Gap of a frustration-free condensate with 3 modes

N bosons with annihilators a, b, c have the Hamiltonian H/N, where H = B₁†B₁ + 2B₂†B₂ + B₃†B₃ and
B₁ = a² − b²
B₂ = a² − c²
B₃ = ac − c²
Bound the least nonzero level Δ as N → ∞.

All bounds are rounded outwards (lower ones down, upper ones up). The percentage width comes from the printed bounds.

H is a sum of positive terms hᵢⱼ, one for each pair of particles. On monomials in the creation operators it acts by differentiation, and is an integer matrix. Two particles: H = [[6,0,−2,−4], [0,1,0,−2], [−2,0,2,0], [−4,−1,0,6]] on a²,ac,b²,c²; and H = 0 on any other pair. So a pair term has norm at most 10.349.

Upper bounds. A condensate φ on which every B vanishes has zero energy. Move one boson to an eigenvector of the weighted sum of ∇B∇Bᵀ/|φ|². That state is an eigenstate of H/N up to an error of order 1/√N, so each nonzero eigenvalue x is at least Δ. For example, by amplitudes a:b:c,
1:1:1 has [[13,−4,−9], [−4,4,0], [−9,0,9]]/3, x(3x² − 26x + 36) = 0, so Δ ≤ (13 − √61)/3 ≤ 1.730.

Lower bounds. H² sums products of pair terms that coincide (≥ 0), share one particle (T) or are disjoint (R ≥ 0). If T + tR ≥ κH for n particles and some fixed t, averaging over the n-subsets of N particles gives T + tR(n − 3)/(N − 3) ≥ κH(N − 2)/(n − 2). For large N the left side is at most H², so Δ ≥ κ/(n − 2). For n = 3, κ is the least generalized eigenvalue away from the zero mode. On the classes of connected states on which H acts:
a³,a²c,ab²,ac²,b²c,c³: H = [[18,0,−2,−4,0,0], [0,8,0,−2,−2,−12], [−6,0,2,0,0,0], [−12,−2,0,8,0,−6], [0,−2,0,0,2,0], [0,−4,0,−2,0,18]], T = [[216,0,−24,−56,0,24], [0,58,0,−2,−4,−156], [−72,0,8,16,0,0], [−168,−2,16,68,4,−90], [0,−4,0,4,0,0], [24,−52,0,−30,0,222]], 5κ⁵ − 142κ⁴ + 1197κ³ − 2400κ² − 2544κ − 128 = 0, κ = −0.7110
a²b,abc,b³,bc²: H = [[6,0,−6,−4], [0,1,0,−2], [−2,0,6,0], [−4,−1,0,6]], T = [[8,0,−24,0], [0,0,0,0], [−8,0,24,0], [0,0,0,0]], κ²(κ − 4) = 0, κ = 0
That proves nothing.
For n = 4, t = 1, κ is the least generalized eigenvalue away from the zero mode. On the classes of connected states on which H acts:
the 9 states connected to a⁴: κ = 0.9833
a³b,a²bc,ab³,abc²,b³c,bc³: H = [[18,0,−6,−4,0,0], [0,8,0,−2,−6,−12], [−6,0,6,0,0,0], [−12,−2,0,8,0,−6], [0,−2,0,0,6,0], [0,−4,0,−2,0,18]], T + R = [[240,0,−96,−56,0,24], [0,66,0,−2,−36,−156], [−96,0,48,16,0,0], [−168,−2,48,68,12,−90], [0,−12,0,4,24,0], [24,−52,0,−30,0,222]], 5κ⁵ − 182κ⁴ + 2333κ³ − 12664κ² + 28512κ − 20992 = 0, κ = 1.436
So Δ ≥ 0.491.

Lower bounds on Δ as n grows. Knabe's version uses only the n-particle gap ε and the pair term's norm, and the other columns are κ/(n − 2):
n | largest matrix | gap ε of H ≥ | Knabe (ε − 10.349)/(n − 2) | t = 0 | t = 1 | t = 100 | seconds
3 | 6 | 1.169 | none | fails (≈ −0.71) | fails (≈ −0.71) | fails (≈ −0.71) | 0.01
4 | 9 | 2.637 | none | fails (≈ −0.23) | 0.491 | 0.717 | 0.02
5 | 12 | 4.53 | none | 0.321 | 0.892 | 1.59 | 0.02
7 | 20 | 9.278 | none | 0.645 | 1.26 | 1.709 | 0.02
10 | 36 | 14.92 | 0.571 | 0.737 | 1.49 | 1.7252 | 0.03
15 | 72 | 23.71 | 1.02 | 0.798 | 1.59 | 1.7275 | 0.05
25 | 182 | 41.05 | 1.33 | 0.842 | 1.658 | 1.7286 | 0.2

So 1.7286 ≤ Δ ≤ 1.730, a width of 0.081% of the upper bound. A worst state (uncertified) at n = 25, t = 100 has mean composition 32:35:33%, against 33:33:33% (100% in all before rounding) for the best condensate above.